A two-dimensional donor in a disc with a magnetic field, a flux line and a Robin wall: local-energy bounds

In effective atomic units, H = ½(−i∇ + A)² − 2/r acts in the 2D continuum region r < 2, with ∂ψ/∂r = −2ψ at r = 2. The vector potential A_φ = 0.25r + 0.5/r describes a uniform field B = 0.5 and a line of 0.5 flux quanta at the centre. States go as e^(imφ). The wave function is regular at r = 0. Bound E, the lowest level with m = −3, from both sides. Levels are counted within that sector.

Bounds are rounded outwards (lower ones down, upper ones up). Gaps come from the printed numbers.

Here ½(m/r + A_φ)² = 3.125/r² − 0.625 + 0.03125r², so the kinetic energy has angular momentum 5/2.

Put r = 2x and write the radial function as r^(5/2) f(x). On 0 < x < 1,
  Hf = [−x f″ − 6f′ − (8 + 5x − x³)f]/(8x).
The boundary condition is f′(1) = −(13/2)f(1). If f > 0 inside, E lies between the extremes of the local energy e = Hf/f (Barta). For e to stay finite, f needs f′(0) = −(4/3)f(0) (the cusp).

For f = a₀ + a₁x + a₂x² that means 4a₀ + 3a₁ = 0 and 13a₀ + 15a₁ + 17a₂ = 0, so f = 51 − 68x + 21x². Then e = (−5 + 172x − 54x² − 68x³ + 21x⁴)/(408 − 544x + 168x²), which is least at x = 0 and greatest at x = 1, so −5/408 ≤ E ≤ 2.0625.

Degree 3 allows:
  f = 33 − 44x + 8x² + 5x³,
  f′ = −44 + 16x + 15x²,
  f″ = 16 + 30x,
  8x·Hf = 75x + 36x² − 47x³ − 69x⁴ + 8x⁵ + 5x⁶,
  e = (75 + 36x − 47x² − 69x³ + 8x⁴ + 5x⁵)/(264 − 352x + 64x² + 40x³).
Expand both polynomials in x^j(1 − x)^(5 − j):
j | numerator | denominator | ratio
0 | 75 | 264 | 0.28
1 | 411 | 968 | 0.42
2 | 847 | 1296 | 0.65
3 | 756 | 760 | 0.99
4 | 248 | 184 | 1.35
5 | 8 | 16 | 0.50
The denominators are positive, so f has no other zero and e is a weighted mean of the ratios. Rows 0 and 4 prove 0.28 ≤ E ≤ 1.35. Subdivision sharpens that to 0.28 ≤ E ≤ 1.01, with e least at x = 0.

Degree 6 does better:
  f = 222 − 296x − 20x² + 157x³ − 30x⁴ − 33x⁵ + 12x⁶,
  f′ = −296 − 40x + 471x² − 120x³ − 165x⁴ + 72x⁵,
  f″ = −40 + 942x − 360x² − 660x³ + 360x⁴,
  8x·Hf = 1538x − 2128x² + 146x³ + 809x⁴ − 398x⁵ + 226x⁶ − 90x⁷ − 33x⁸ + 12x⁹,
  e = (1538 − 2128x + 146x² + 809x³ − 398x⁴ + 226x⁵ − 90x⁶ − 33x⁷ + 12x⁸)/(1776 − 2368x − 160x² + 1256x³ − 240x⁴ − 264x⁵ + 96x⁶).
Expand both polynomials in x^j(1 − x)^(8 − j):
j | numerator | denominator | ratio
0 | 1538 | 1776 | 0.8660
1 | 10176 | 11840 | 0.8595
2 | 28314 | 32992 | 0.8582
3 | 43125 | 50024 | 0.8621
4 | 39017 | 45080 | 0.8655
5 | 21292 | 24712 | 0.8616
6 | 6856 | 8024 | 0.8544
7 | 1202 | 1392 | 0.8635
8 | 82 | 96 | 0.8542
Rows 8 and 0, rounded outwards, prove 0.8541 ≤ E ≤ 0.8660.

The next level in the sector is Δ ≈ 4.50 higher. Polynomials fitted to flatten e about a numerical solution's energy, checked exactly, give:
degree | lower | upper | gap/Δ | seconds
4 | 0.837 | 0.881 | 0.0098 | 0.008
6 | 0.8591 | 0.8611 | 4.4e-4 | 0.01
8 | 0.860111 | 0.860147 | 8.0e-6 | 0.02
10 | 0.86012862 | 0.86012901 | 8.7e-8 | 0.03

At E ≈ 0.8601 the eigenfunction's series begins 1 − 1.33x − 0.0867x² + 0.689x³ − 0.0967x⁴ − 0.175x⁵, and f/222 begins 1 − 1.33x − 0.0901x² + 0.707x³ − 0.135x⁴ − 0.149x⁵. The printed f of degree 6 has ⟨r⟩ ≈ 1.456, against 1.456 for the eigenfunction (both uncertified). Its bounds are 0.0026 Δ apart, while its mean energy is only 8.0e-8 Δ above E (from unrounded values).

The sector's lowest level of H + g/r is concave in g, with slope ⟨1/r⟩. Local-energy bounds put it above 0.93302 at g = 0.1, above 0.78705 at g = −0.1 and below 0.86013 at g = 0. The two chords give 0.7289 ≤ ⟨1/r⟩ ≤ 0.7308.